Choosing moments to bound the energy of 2-phenylbutadiene in the extended Hubbard model

The molecule is C₁₀H₁₀, with the SMILES C=CC(=C)c1ccccc1. Its 10 carbons, numbered in that order, have one π orbital each, and the 10 bonds are 1–2–3–4, 5–6–7–8–9–10, 3–5 and 5–10. The Hamiltonian is H = −t Σ hᵢⱼ + U Σ nᵢ↑nᵢ↓ + V Σ (nᵢ − 1)(nⱼ − 1), where hᵢⱼ = Σσ (c†ᵢσ cⱼσ + h.c.) hops along a bond. Here t = 1, U = 3 and V = 1 on the bonds, so energies are in units of t.

E₀ is the lowest energy of this finite lattice model with 10 π electrons. Which of 12 families of constraints raise a lower bound on it most?

Bounds are rounded outwards (lower ones down, upper ones up). Unless stated otherwise, gaps and percentages come from the printed numbers.

The Hückel levels are ±2.214, ±1.675, ±1 (twice) and ±0.539, so 10 free electrons close a shell below a gap of 1.078, at a total of −12.86. With the interaction, the best determinant found, which breaks spin symmetry with |n↑ − n↓| up to 0.57, gives E₀ ≤ −7.6097, and a Lanczos vector of spin 0 over 63,504 determinants gives E₀ ≤ −8.4961. Their difference, 0.8864, serves as the correlation energy.

A ground state makes the matrix ⟨A†B⟩ positive semidefinite for A, B in any list of operators, and has ⟨A†(Σnᵢ − 10)⟩ = 0, so the least ⟨H⟩ under these conditions is a lower bound. The first list has 1, cᵢσ, nᵢ, nᵢ↑nᵢ↓, cᵢ↑cᵢ↓, the spins Sᵢ and their adjoints. Averaging over spin rotations, particle–hole conjugation and the symmetry (6↔10, 7↔9) leaves 149 unknown moments, and the bound is −12.8573, which up to rounding is no better than dropping the interaction. No state has the optimal moments found. They make atom 3 empty, single and double with probabilities p₀ = 0.000, p₁ = 1.000 and p₂ = 0.000, for which Cauchy–Schwarz limits √(⟨h₂₃⟩² + ⟨h₃₄⟩² + ⟨h₃₅⟩²) to √(8p₁)(√p₀ + √p₂) = 0.00, yet they have √(0.827² + 1.658² + 0.743²) = 2.00.

At atom 3 the equations of motion are
  [c₃↑, H] = −c₂↑ − c₄↑ − c₅↑ + 3n₃↓c₃↑ + φc₃↑,
  [n₃↓c₃↑, H] = 3n₃↓c₃↑ + φn₃↓c₃↑ − (n₃↓c₂↑ − S⁻₃c₂↓ + c†₂↓c₃↑c₃↓) − (n₃↓c₄↑ − S⁻₃c₄↓ + c†₄↓c₃↑c₃↓) − (n₃↓c₅↑ − S⁻₃c₅↓ + c†₅↓c₃↑c₃↓),
where φ = (n₂ − 1) + (n₄ − 1) + (n₅ − 1) is the potential of the other atoms.
They suggest some of these 12 candidates, each taken together with adjoints, spin-rotated images and i ↔ j:
- Hubbard operators: nᵢ↓cᵢ↑ on the 10 atoms
- spin-flip hops: c†ᵢ↑cⱼ↓ on the 10 bonds
- singlet pairs: cᵢ↑cⱼ↓ − cᵢ↓cⱼ↑ on the 10 bonds
- spin-dressed electrons: Sᶻᵢcⱼ↑ + S⁻ᵢcⱼ↓ on the 10 bonds
- charge-dressed electrons: nᵢcⱼ↑ on the 10 bonds
- pair-dressed holes: c†ⱼ↓cᵢ↑cᵢ↓ on the 10 bonds
- spin twists: Sᵢ×Sⱼ on the 10 bonds
- assisted hops: Σσ (nᵢ,−σ − ½)c†ᵢσ cⱼσ on the 10 bonds
- distant spin dressings: Sᶻᵢcₖ↑ + S⁻ᵢcₖ↓ on the 12 pairs i, k two bonds apart
- distant pair dressings: c†ₖ↓cᵢ↑cᵢ↓ on the 12 pairs i, k two bonds apart
- three-site operators: the spin-½ parts of c†cc, one factor per atom, on the 12 connected triples
- three-site density matrices: ρ ⪰ 0 on the 12 connected triples

Each round tries every candidate left. The table gives the share of the remaining gap that it closes, and the best is kept. A row ends when its family is kept. We stop after six rounds. Figures for sets whose bounds aren't printed use unrounded values.

candidate | round 1 | round 2 | round 3 | round 4 | round 5 | round 6
Hubbard operators | 48% | 32% | 21% | 57% | 56%
spin-flip hops | 6% | 11% | <0.1% | 0% | 0.4% | 1%
singlet pairs | 27% | 17% | 12% | 19% | 4% | 0.4%
spin-dressed electrons | 0% | 43%
charge-dressed electrons | 48% | 21% | 32%
pair-dressed holes | 28% | 18% | 6% | 20% | 22% | 39%
spin twists | 0% | 1% | 0% | 0% | 0% | 0%
assisted hops | 28% | 11% | 10% | 9% | 0.3% | 0%
distant spin dressings | 0% | 21% | 9% | 15% | 27% | 28%
distant pair dressings | 0% | 7% | 7% | 10% | 17% | 11%
three-site operators | 0% | 14% | 7% | 60%
three-site density matrices | 70%

round | added | moments | largest block | seconds for the kept set | E₀ ≥ | gap/correlation energy
1 | three-site density matrices | 454 | 9 | 0.3 | −9.7949 | 147%
2 | spin-dressed electrons | 521 | 22 | 0.3 | −9.2332 | 83%
3 | charge-dressed electrons | 658 | 36 | 0.4 | −8.9994 | 57%
4 | three-site operators | 1714 | 84 | 2.7 | −8.6952 | 22%
5 | Hubbard operators | 1918 | 92 | 3.8 | −8.5829 | 9.8%
6 | pair-dressed holes | 2370 | 106 | 5.4 | −8.5492 | 6.0%

The spin-dressed electrons work together with the three-site density matrices: they raise the bound by under 0.001 in round 1, but by 0.5617 in round 2. Once the three-site density matrices are in, the gain from charge-dressed electrons falls from 2.102 to 0.267. Leaving one family out of the final set multiplies its gap by 1.04 (three-site density matrices), 2.2 (spin-dressed electrons), 7.1 (charge-dressed electrons), 2.8 (three-site operators), 2.9 (Hubbard operators) and 1.63 (pair-dressed holes).

Here are some uncertified moments of the optima found, beside the symmetry-averaged trial state's.

moment | round 1 | round 2 | round 6 | trial state
⟨n₁↑n₁↓⟩ | 0.130 | 0.137 | 0.138 | 0.139
⟨n₂↑n₂↓⟩ | 0.169 | 0.180 | 0.163 | 0.162
⟨n₃↑n₃↓⟩ | 0.145 | 0.170 | 0.181 | 0.180
⟨n₄↑n₄↓⟩ | 0.099 | 0.120 | 0.134 | 0.139
⟨n₅↑n₅↓⟩ | 0.129 | 0.173 | 0.194 | 0.198
⟨h₁₂⟩ | 1.533 | 1.556 | 1.650 | 1.662
⟨h₂₃⟩ | 0.979 | 0.950 | 0.732 | 0.714
⟨h₃₄⟩ | 1.391 | 1.363 | 1.522 | 1.558
⟨h₃₅⟩ | 0.986 | 0.890 | 0.690 | 0.647
⟨h₅₆⟩ | 1.204 | 1.164 | 1.168 | 1.184
⟨S₁·S₂⟩ | −0.411 | −0.413 | −0.461 | −0.466
⟨S₂·S₃⟩ | −0.172 | −0.131 | −0.098 | −0.093
⟨S₃·S₄⟩ | −0.452 | −0.327 | −0.398 | −0.408
⟨S₃·S₅⟩ | −0.181 | −0.107 | −0.082 | −0.066

The mean occupations per one-electron orbital, each rounded on its own, are:

level | round 1 | round 2 | round 6 | trial state
−2.214 | 1.978 | 1.963 | 1.963 | 1.962
−1.675 | 1.970 | 1.947 | 1.944 | 1.942
−1.000 | 1.979 | 1.945 | 1.905 | 1.913
−0.539 | 1.933 | 1.882 | 1.816 | 1.841
0.539 | 0.068 | 0.118 | 0.184 | 0.159
1.000 | 0.021 | 0.055 | 0.095 | 0.087
1.675 | 0.030 | 0.053 | 0.056 | 0.058
2.214 | 0.022 | 0.037 | 0.037 | 0.038

With the multipliers checked in interval arithmetic, the families kept give −8.5492 ≤ E₀ ≤ −8.4961. For other values of V, here is the bracket with the first list and Hubbard operators, and the share of it that one more family closes.

V | 0 | 0.375 | 0.75 | 1.5 | 3
E₀ ≤ | −7.100 | −7.559 | −8.089 | −9.517 | −18.085
E₀ ≥ | −7.694 | −8.666 | −9.847 | −13.038 | −22.602
spin-flip hops | 0% | 0% | 0% | 0% | 0%
singlet pairs | 0% | 0% | 0% | 0% | 0%
spin-dressed electrons | 57% | 22% | 8% | 2% | 3%
charge-dressed electrons | 23% | 62% | 76% | 82% | 79%
pair-dressed holes | 10% | 4% | 2% | 1% | 2%
spin twists | 0% | 0% | 0% | 0% | 0%
assisted hops | 0% | 1% | 1% | 2% | 0.3%
distant spin dressings | 26% | 11% | 5% | 1% | 1%
distant pair dressings | 3% | 15% | 10% | 4% | 5%
three-site operators | 18% | 8% | 3% | 0.2% | 14%
three-site density matrices | 21% | 49% | 58% | 64% | 75%